Ground-state bootstrap of two coupled Kerr oscillators with two-photon driving

Bosonic modes a and b have, with no cut-off on the number of quanta,
  H = a†²a² − 2(a†² + a²) + 0.5b†²b² + b†b + 0.5(a†b† + ab).
Bound its lowest eigenvalue E₀ on both sides.

Bounds, including derived ones, are rounded outwards (lower ones down, upper ones up). Widths and growth factors come from the printed numbers, and keep two significant digits.

Means are taken in a ground state, averaged over (a, b) → (−a, −b) and complex conjugation, so they are real. The equations of motion are
  [a, H] = 2a†a² − 4a† + 0.5b†
  [b, H] = b†b² + 0.5a† + b
Stationarity, ⟨[O, H]⟩ = 0, gives
  O = a²: 4⟨a†a³⟩ + 2⟨a²⟩ − 8⟨a†a⟩ + ⟨b†a⟩ − 4 = 0
  O = a†b: −2⟨a†b†a²⟩ + ⟨b†²ab⟩ + 0.5⟨a²⟩ + 4⟨ab⟩ + ⟨b†a⟩ − 0.5⟨b²⟩ = 0
  O = ab: 2⟨a†a²b⟩ + ⟨b†ab²⟩ + 0.5⟨a†a⟩ + ⟨ab⟩ − 4⟨b†a⟩ + 0.5⟨b†b⟩ + 0.5 = 0
  O = b²: 2⟨b†b³⟩ + ⟨b†a⟩ + 3⟨b²⟩ = 0
No operator lowers the ground energy, so ⟨O†[H, O]⟩ ≥ 0:
  O = a: −2⟨a†²a²⟩ + 4⟨a²⟩ − 0.5⟨ab⟩ ≥ 0
  O = a†: 2⟨a†²a²⟩ − 4⟨a²⟩ + 4⟨a†a⟩ + 0.5⟨ab⟩ ≥ 0
  O = b: −⟨b†²b²⟩ − 0.5⟨ab⟩ − ⟨b†b⟩ ≥ 0
  O = b†: ⟨b†²b²⟩ + 0.5⟨ab⟩ + 3⟨b†b⟩ + 1 ≥ 0
  O = a†a: 8⟨a²⟩ − 0.5⟨ab⟩ ≥ 0
  O = a†b: 2⟨a†²b†a²b⟩ − ⟨a†b†²ab²⟩ − 0.5⟨a†a²b⟩ − 4⟨b†a²b⟩ + 3⟨a†b†ab⟩ + 0.5⟨b†ab²⟩ − ⟨b†²b²⟩ − ⟨ab⟩ − ⟨b†b⟩ ≥ 0

For a short certificate, H equals −4.75 + Σ v†Gv, where the positive pivots of G's Gaussian elimination show that it is a sum of squares:
  v = (ab, a², b†b, a†a, a†b†, 1), G = [0.268, 0, −0.0961, 0.027, 0, 0.307; 0, 0.9555, 0, 0, 0, −2; −0.0961, 0, 0.5, −0.1442, 0.0961, 0.1348; 0.027, 0, −0.1442, 0.0445, −0.027, −0.0459; 0, 0, 0.0961, −0.027, 0.0204, 0.0493; 0.307, −2, 0.1348, −0.0459, 0.0493, 4.7027], pivots ≈ 0.27, 0.96, 0.47, 0.0029, 3.6×10⁻⁴, 0.023
    v†Gv = a†²a² + 0.5b†²b² − 2(a†² + a²) − 0.0269a†a + 0.4254(a†b† + ab) + 0.79b†b + 4.7231
  v = (b, a†), G = [0.21, 0.0746; 0.0746, 0.0269], pivots ≈ 0.21, 4.0×10⁻⁴
    v†Gv = 0.0269a†a + 0.0746(a†b† + ab) + 0.21b†b + 0.0269
So E₀ ≥ −4.75.

By themselves, squares O†O with O above degree 2 add nothing, since their leading terms can't cancel. They count in the rows that impose both ⟨O†O⟩ ≥ 0 and ⟨O†[H, O]⟩ ≥ 0. The table has the least and greatest ⟨H⟩ that the constraints allow, for all O up to a degree, from exactly checked semidefinite duals. The width between them is relative to 0.0483, the best upper bound's gain over the best coherent state, whose energy is about −4.4388.

constraints | free moments | lower | upper | width | seconds
squares only | 25 | −4.5626 | none | — | 0.05
both, degree 2 | 35 | −4.5626 | −2.3822 | 45 | 0.1
both, degree 3 | 76 | −4.4885 | −4.4743 | 0.29 | 0.7
both, degree 4 | 138 | −4.48705971 | −4.4823 | 0.099 | 8
both, degree 5 | 225 | −4.4870594491 | −4.4870594487 | 8.3×10⁻⁹ | 79

A trial state with 30 oscillator states a mode gives E₀ ≤ −4.4870594490. With constraints left out at degree 4, each bound's distance from the opposite end of the best interval, [−4.4870594491, −4.4870594490], grows by the factor in brackets:

restriction | lower | upper
O above degree 2 only annihilates | −4.4912 (×16000) | −4.4683 (×3.9)
O above degree 2 has at most one creation operator | −4.48729 (×880) | −4.4815 (×1.2)
no O above degree 2 mixes modes | −4.4894 (×9000) | −4.4755 (×2.4)
⟨O†[H, O]⟩ ≥ 0 only to degree 3, stationarity kept | −4.48705983 (×1.5) | −4.4823 (×1.0)
⟨O†O⟩ only to degree 3 | −4.487092 (×120) | −4.4819 (×1.1)

With ⟨H⟩ at most the trial state's energy, the constraints bound other means, beside uncertified values.

mean of | certified at degree 4 | an optimum with squares only
a†a | [2.06652, 2.06653] | 1.79
b†b | [0.34809, 0.34810] | 0.35
a†²a² | [4.38319, 4.38320] | 4.38
a†² + a² | [4.17690, 4.17691] | 4.18
a†b + b†a | [−1.64799, −1.64798] | −1.49
a†b† + ab | [−1.79572, −1.79571] | −1.97
a†b†ab | [0.82336, 0.82337] | 1.03

The best coherent state, rounded to a = 1.4 and b = −0.6, gives E₀ ≤ −4.4136. The ratio ⟨a†²a²⟩/⟨a†a⟩² is in [1.0263, 1.0264], so the quanta are bunched. The variance of i(a† − a) is in [0.9561, 0.9562], below the vacuum's 1. The covariance of a†a and b†b is positive, in [0.10400, 0.10404].